Handy–Bessis bounds for the potential −r + 0.5r² (two dimensions, ℓ = 1)

A particle in two dimensions has H = ½p² + V(r), with V = −r + 0.5r² and ħ = m = 1. Its angular momentum is ℓ = 1. Bound the lowest level of this sector, E₀.

Bounds, including derived ones, are rounded outwards (lower ones down, upper ones up). Widths and widening factors come from the printed numbers, and keep two significant digits.

The reduced radial function u obeys −0.5u″ + Uu = Eu, with U = 0.375r⁻² − r + 0.5r², and vanishes at the origin like r^(3/2). The lowest state has no node, so μₜ = ∫rᵗ Gu dr, with G = r^(3/2), are the moments of a positive measure. For a test function Gh, (H − E)Gh = GR with
  R = −0.5h″ − 1.5r⁻¹h′ + (0.5r² − r − E)h.
At E = E₀, ∫GRu dr = 0. Taking h = rᵗ gives
  0.5μₜ₊₂ − μₜ₊₁ − Eμₜ − 0.5t(t + 2)μₜ₋₂ = 0
With μ₀ = 1, in terms of E, μ₁ and μ₋₁,
  μ₂ = 2E + 2μ₁
  μ₃ = 4E + 4μ₁ + 2Eμ₁ + 3μ₋₁
  μ₄ = 8 + 8E + 4E² + 8μ₁ + 8Eμ₁ + 6μ₋₁
  μ₅ = 16 + 16E + 16E² + 31μ₁ + 24Eμ₁ + 4E²μ₁ + 12μ₋₁ + 6Eμ₋₁

Their Hankel matrix must be positive, also when weighted by r⁻¹. For instance,
  μ₂ − μ₁² = 2E + 2μ₁ − μ₁² ≥ 0
  μ₁μ₃ − μ₂² = −4E² − 4Eμ₁ + 2Eμ₁² + 3μ₁μ₋₁ ≥ 0
Where that fails, some h has R > 0, which the integral above forbids at E₀. At E = 0.2,
  h = r² − 7r + 13
  h′ = 2r − 7
  h″ = 2
  R = 0.5r⁴ − 4.5r³ + 13.3r² − 11.6r − 6.6 + 10.5r⁻¹
R is positive for r > 0, with minimum 0.27 at r ≈ 1.50. As h > 0 too, the local energy E + R/h exceeds E, and E₀ > 0.2 (Barta).
At E = 0.8,
  h = r⁴ − 10r³ + 31r² − 19r − 33
  h′ = 4r³ − 30r² + 62r − 19
  h″ = 12r² − 60r + 62
  R = 0.5r⁶ − 6r⁵ + 24.7r⁴ − 32.5r³ − 34.3r² + 123.2r − 97.6 + 28.5r⁻¹
R is positive for r > 0, with minimum 0.32 at r ≈ 2.30. Here h changes sign at r ≈ 3.00. Kept only where h < 0, so that hR < 0, the test function is a trial state of energy below E, so E₀ < 0.8.
The table has the best bounds found as more moments are used, each with an exactly checked h. Diagonalization guides the search for E. The interval's width is relative to the first excitation energy in this sector, E₁ − E₀ ≈ 1.52.

moments up to | matrix size | E₀ | width | seconds
r² | 2 | ≥ −0.51 | — | 0.04
r⁴ | 3 | ≥ 0.31 | — | 0.07
r⁶ | 4 | [0.31, 0.70] | 0.26 | 0.08
r⁸ | 5 | [0.484, 0.62] | 0.089 | 0.08
r¹⁰ | 6 | [0.523, 0.548] | 0.016 | 0.1
r¹² | 7 | [0.5291, 0.5342] | 0.0034 | 0.1
r¹⁴ | 8 | [0.53284, 0.5342] | 8.9×10⁻⁴ | 0.2
r¹⁶ | 9 | [0.53296, 0.53321] | 1.6×10⁻⁴ | 0.2
r²⁰ | 11 | [0.5331021, 0.533110] | 5.2×10⁻⁶ | 0.2
r²⁴ | 13 | [0.53310322, 0.53310347] | 1.6×10⁻⁷ | 0.3

With moments up to r⁸: leaving out the matrix weighted by r⁻¹ widens the interval to [0.46, 18.32], by a factor of 130. Any positive factor may multiply both the measure and the test function, which changes the recursion. With moments up to r⁸, and factors scaled to the diagonalized state's size:

factor | E₀ | width
exp(−0.5r) | [0.515, 0.59] | 0.049
exp(−r) | [0.491, 0.549] | 0.038
exp(−3r) | [0.48, 0.543] | 0.041
exp(−0.14r²) | [0.5292, 0.546] | 0.011
exp(−0.3r²) | [0.5320, 0.53334] | 8.8×10⁻⁴
exp(−r²) | ≤ 0.66 | —

With the factor exp(−0.3r²),
  R = −0.5h″ + (0.6r − 1.5r⁻¹)h′ + (0.32r² − r + 1.2 − E)h
  0.32μₜ₊₂ − μₜ₊₁ + [0.6(t + 2) − E]μₜ − 0.5t(t + 2)μₜ₋₂ = 0
At E = 0.5316,
  h = r⁴ − 7.5r³ + 11.6r² − 0.3r + 74.4
  h′ = 4r³ − 22.5r² + 23.2r − 0.3
  h″ = 12r² − 45r + 23.2
  R = 0.32r⁶ − 3.4r⁵ + 14.2804r⁴ − 30.209r³ + 33.78144r² − 18.53052r + 3.32896 + 0.45r⁻¹
R is positive for r > 0, with minimum 0.0068 at r ≈ 1.49. Also h > 0, so E₀ > 0.5316.
At E = 0.57,
  h = r² − 2.8r − 6
  h′ = 2r − 2.8
  h″ = 2
  R = 0.32r⁴ − 1.896r³ + 2.71r² + 2.556r − 7.78 + 4.2r⁻¹
R is positive for r > 0, with minimum 0.071 at r ≈ 1.14. Here h changes sign at r ≈ 4.22, so E₀ < 0.57.

moments up to | E₀ with this factor | width | seconds
r² | ≥ 0.41 | — | 0.04
r⁴ | [0.41, 0.560] | 0.099 | 0.07
r⁶ | [0.5320, 0.556] | 0.016 | 0.09
r⁸ | [0.5320, 0.53334] | 8.8×10⁻⁴ | 0.09
r¹⁰ | [0.533073, 0.53327] | 1.3×10⁻⁴ | 0.1
r¹² | [0.5330993, 0.5331054] | 4.0×10⁻⁶ | 0.1
r¹⁴ | [0.53310293, 0.5331045] | 1.0×10⁻⁶ | 0.1
r¹⁶ | [0.53310328, 0.53310338] | 6.6×10⁻⁸ | 0.2

E₀ is concave in the coefficient of r² in V, with slope ⟨r²⟩. The same method gives E₀ ≥ 0.4723636 at 0.48 and E₀ ≥ 0.5917922 at 0.52. The chords to E₀ ≤ 0.53310338 at 0.5 put ⟨r²⟩ in [2.93, 3.04], and diagonalization gives 2.98.

Let E* be the lowest level for ℓ = 2. With test functions r^(5/2) exp(−0.3r²) h,
  R = −0.5h″ + (0.6r − 2.5r⁻¹)h′ + (0.32r² − r + 1.8 − E)h
  0.32μₜ₊₂ − μₜ₊₁ + [0.6(t + 3) − E]μₜ − 0.5t(t + 4)μₜ₋₂ = 0
  μ₂ = −5.625 + 3.125E + 3.125μ₁
  μ₃ = (−1125 + 625E + 145μ₁ + 200Eμ₁ + 500μ₋₁)/64
  μ₄ = (8475 − 8375E + 5000E² − 11375μ₁ + 10000Eμ₁ + 12500μ₋₁)/512
At E = 1.196,
  h = r⁴ − 6.8r³ + 8r² − 0.4r + 89.8
  h′ = 4r³ − 20.4r² + 16r − 0.4
  h″ = 12r² − 40.8r + 16
  R = 0.32r⁶ − 3.176r⁵ + 12.364r⁴ − 24.4752r³ + 27.568r² − 18.8816r + 6.2392 + r⁻¹
R is positive for r > 0, with minimum 0.047 at r ≈ 1.73. Also h > 0, so E* > 1.196.
At E = 1.24,
  h = r² − 2r − 8
  h′ = 2r − 2
  h″ = 2
  R = 0.32r⁴ − 1.64r³ + 1.2r² + 5.68r − 10.48 + 5r⁻¹
R is positive for r > 0, with minimum 0.051 at r ≈ 1.12. Here h changes sign at r ≈ 4.00, so E* < 1.24.
Moments up to r¹⁶ put E* in [1.20139110, 1.20139112], and E* − E₀ in [0.66828772, 0.66828784].